Weighted clusters for a compass-type model on the rhombus-decorated body-centred cubic lattice, K = −1

Spins 1/2 with Pauli matrices σ = (X, Y, Z) sit on the infinite body-centred cubic lattice with every bond replaced by two paths of two bonds. Its 3D cell has nine sites (A, B1 to B8), and B2(1,1,1) is B2 shifted by (1,1,1) cells. Each cell's 16 bonds are equivalent, with K = −1: x-bonds A–B1, A–B2(1,1,1), A–B3(−1,−1,−1), A–B4, A–B5, A–B6(0,−1,0), A–B7, A–B8; y-bonds A–B1(1,0,0), A–B2, A–B3, A–B4(0,0,−1), A–B5(0,−1,0), A–B6, A–B7(−1,0,0), A–B8(0,0,1).
H = Σ K σᵞᵢσᵞⱼ counts each bond once. Here γ is the bond's own axis. Bound the ground-state energy per site, e.

Bounds are rounded outwards (lower ones down, upper ones up). Gaps and percentages come from the printed numbers.

Let k be the mean of ⟨σᵞσᵞ⟩ over the bonds. Then e = −(16/9)k. A symmetry that permutes the bonds' axes permutes X, Y and Z with them, by a rotation that includes time reversal if the permutation is odd. A site's half of its bonds splits by axis into anticommuting sums, with norms (4, 4) at A and (0.5, 0.5) at B1. Their squares add, so e ≥ −(1/9)√(4² + 4²) − (8/9)√(0.5² + 0.5²) ≥ −1.2571.

Any state bounds e from above. These repeat a unit along the given cell vectors, perhaps with commuting or disjoint gates on top, so that interval arithmetic can evaluate them on the infinite lattice.
optimized unit | repeated by | e ≤
nine unentangled spins | (1,0,0) (0,1,0) (0,0,1) | −0.8888
nine spins with 16 commuting gates exp(−iθSᶻSᶻ), one a bond, in local axes | (1,0,0) (0,1,0) (0,0,1) | −0.9394
one 9-site cluster | (1,0,0) (0,1,0) (0,0,1) | −0.9318
one 16-site and two 1-site clusters joined by two 4-site gates | (1,1,0) (1,0,1) (0,1,1) | −0.9361

For Anderson's cluster bound, spread one cell's total coupling, −16 for k, over the matching terms in a cluster, to make an operator W. Averaged over its symmetry copies, ⟨W⟩ = 9e in the ground state, so e ≥ λ/9 for its lowest eigenvalue λ. The weights can be tuned, and other terms added with weights that cancel over equivalent places, since neither changes that average. These are six of 50 clusters tried with tuned weights, each the best trade-off of bound and simplicity in its size range, except II, picked as a weaker contrast:
I, B1 with its two neighbours and two further sites: B1, A, A(−1,0,0), B1(1,0,0), B1(−1,0,0)
II, a bond with three of its 16 neighbours: A, B1, B7(−1,0,0), B1(1,0,0), B7
III, a bond with four of its 16 neighbours: A, B1, B7(−1,0,0), A(−1,0,0), B1(1,0,0), B7
IV, a square with four of its 28 neighbours: A, B5, A(0,1,0), B6, B5(0,1,0), B5(0,−1,0), B6(0,1,0), B6(0,−1,0)
V, a square with four of its 28 neighbours and two further sites: A, B5, A(0,1,0), B6, B5(0,1,0), B5(0,−1,0), B6(0,1,0), B6(0,−1,0), A(0,−1,0), A(0,2,0)
VI, an octagon with six of its 52 neighbours: A, B1, A(−1,0,0), B4(−1,0,0), A(−1,0,1), B1(0,0,1), A(0,0,1), B4, B7(−1,0,0), B7(−1,0,1), B8(−1,0,1), B8(0,0,1), B2(0,0,1), B6(0,0,1)

The table has certified lower bounds on e, with the number of free weights in brackets. The gap is from a row's best bound to the best trial state's energy, relative to that energy's magnitude, 0.9394.
cluster | sites | bonds | equal weights | tuned weights | added pair terms | added four-site terms | gap | seconds
I | 5 | 4 | −1.2143 | −1.1852 (1) | −1.1852 (4) | none free | 26% | <0.1
II | 5 | 4 | −1.2571 | none free | none free | none free | 34% | <0.1
III | 6 | 6 | −1.1353 | −1.1299 (2) | −1.1299 (9) | −1.1255 (36) | 20% | 0.2
IV | 8 | 8 | −1.1220 | −1.1087 (1) | −1.1087 (6) | −1.1087 (30) | 18% | 0.4
V | 10 | 12 | −1.1047 | −1.0896 (2) | −1.0896 (14) | not run | 16% | 0.4
VI | 14 | 18 | −1.1199 | −1.0701 (8) | not run | not run | 14% | 14
On VI, tuned weights close 28% of the gap from −1.1199.

Number the sites of VI from 1 to 14. Each row's terms share its weight evenly.
for | terms | equal weight | mean in a ground state of that W | tuned weight
k | 1–2, 5–11 | −16/9 | 0.435 | −1.9
k | 1–8, 5–10 | −16/9 | 0.400 | −2.1
k | 1–9, 4–5 | −16/9 | 0.772 | −1.9
k | 1–12, 5–6 | −16/9 | 0.807 | −2
k | 2–3, 3–11 | −16/9 | 0.758 | −1.7
k | 3–4, 3–9 | −16/9 | 0.445 | −1.8
k | 6–7, 7–12 | −16/9 | 0.254 | −2.3
k | 7–8, 7–10 | −16/9 | 0.859 | −2
k | 7–13, 7–14 | −16/9 | 0.941 | −0.3
Equal weights let k be 0.254 on 6–7 but 0.941 on the equivalent 7–13. Tuning gives these two terms the weights −1.2 and −0.15, and both means become 0.602 in a mixture of the tuned W's lowest states. With these rounded weights, interval Cholesky factorization proves W ≥ −9.6307, so e ≥ −1.0701.

So −1.0701 ≤ e ≤ −0.9394, which is 0.0506 to 0.1813 below the unentangled state's −0.8888.